(s + d)⊗h pseudo-Jahn–Teller model: fourth level of a sector

A level |s⟩ (σz = −1) and five degenerate levels |i⟩ (σz = +1) are mixed by five degenerate vibrations aᵢ. Their number of quanta, N = Σaᵢ†aᵢ, has no cut-off, and in units of one quantum
H = N + 0.5σz + 0.4Σᵢ(|s⟩⟨i| + |i⟩⟨s|)(aᵢ + aᵢ†).
Enclose the fourth-lowest eigenvalue E among the states that H connects to |s⟩ with no quanta.

Bounds are rounded outwards (lower ones down, upper ones up). Gaps come from the printed numbers.

Rotations and reflections leave one state for each N: (Σaᵢ†²)ʲ on the starting state for N = 2j, and Σaᵢ†|i⟩⟨s| on that for N = 2j+1. Raising an |s⟩ state gives Σaᵢaᵢ† = N + 5 as the squared norm, and lowering it gives N. In this chain d(n) = ⟨n|H|n⟩ and β(n) = ⟨n−1|H|n⟩², counting sites from 0.
d(2j) = 2j − 0.5, β(2j) = 0.16(2j).
d(2j+1) = (2j+1) + 0.5 = 2j + 1.5, β(2j+1) = 0.16(2j+5).
Thus d = −0.5, 1.5, 1.5, 3.5, 3.5, 5.5, 5.5, 7.5, … and β = 0, 0.8, 0.32, 1.12, 0.64, 1.44, 0.96, 1.76, ….

For any weight q > 0, a link can lower the energy by at most qψ(n)² + (β/q)ψ(n−1)², by a completed square. So H ≥ diag R, with R(n) = d(n) − q(n) − β(n+1)/q(n+1) and q(0) = 0. For the tail, q(2j) = 0.32(2j) and q(2j+1) = 0.25(2j+5) give
R(2j) = 2j − 0.5 − 0.32(2j) − 0.64 = 1.36j − 1.14,
R(2j+1) = 2j + 1.5 − 0.25(2j+5) − 0.5 = 1.5j − 0.25.
Beyond site 8, R(n) ≥ R(10) = 5.66 ≥ x = 2.638, so there the pivots of H − x, eliminated inwards by p(n) = d(n) − x − β(n+1)/p(n+1), are at least q(n). From q(9) = 3.25, rounding down:
p(8): 4.862 − 2.08/3.25 → 4.222
p(7): 4.862 − 1.28/4.222 → 4.558
p(6): 2.862 − 1.76/4.558 → 2.475
p(5): 2.862 − 0.96/2.475 → 2.474
p(4): 0.862 − 1.44/2.474 → 0.279
p(3): 0.862 − 0.64/0.279 → −1.432
p(2): −1.138 + 1.12/1.432 → −0.356
p(1): −1.138 + 0.32/0.356 → −0.24
p(0): −3.138 + 0.8/0.24 → 0.195
With three negative pivots, Sylvester's law of inertia allows at most three levels below x, so E ≥ 2.638.

Cutting the chain after site 8 can only raise each level (Ritz). At x = 2.64, rounding up:
p(8): 4.86 → 4.86
p(7): 4.86 − 1.28/4.86 → 4.597
p(6): 2.86 − 1.76/4.597 → 2.478
p(5): 2.86 − 0.96/2.478 → 2.473
p(4): 0.86 − 1.44/2.473 → 0.278
p(3): 0.86 − 0.64/0.278 → −1.442
p(2): −1.14 + 1.12/1.442 → −0.363
p(1): −1.14 + 0.32/0.363 → −0.258
p(0): −3.14 + 0.8/0.258 → −0.039
Four are negative, so E < 2.64.

Likewise, with more digits and enough sites to converge, for levels 1 to 5:
level | uncoupled | lower | upper
1 | −0.5 | −0.8621 | −0.8620
2 | 1.5 | 0.7973 | 0.7974
3 | 1.5 | 2.0013 | 2.0014
4 | 3.5 | 2.6394 | 2.6395
5 | 3.5 | 4.0730 | 4.0731
Levels 3 and 4 stay at least 0.638 apart.

Levels 3 to 5 have the mean spacing D ≈ 1.04. Each row is a separate certificate, whose pivots keep more digits than the worked ones.
last site kept | lower (pivots) | upper (chain cut there) | gap/D | time
3 | 1.58 (tail) | 3.98 | 2.3 | 3 ms
4 | 2.59 | 3.03 | 0.42 | 3 ms
6 | 2.633 | 2.647 | 0.013 | 3 ms
7 | 2.63906 | 2.63996 | 8.7e-4 | 4 ms
9 | 2.6394759 | 2.6394787 | 2.7e-6 | 3 ms
11 | 2.6394773772 | 2.6394773805 | 3.2e-9 | 4 ms
(tail): set by the least R further out.

The uncertified eigenvector's largest weights are 58% on site 4, 14% on site 5 and 13% on site 2, with ⟨N⟩ ≈ 3.68 and ⟨σz⟩ ≈ −0.475.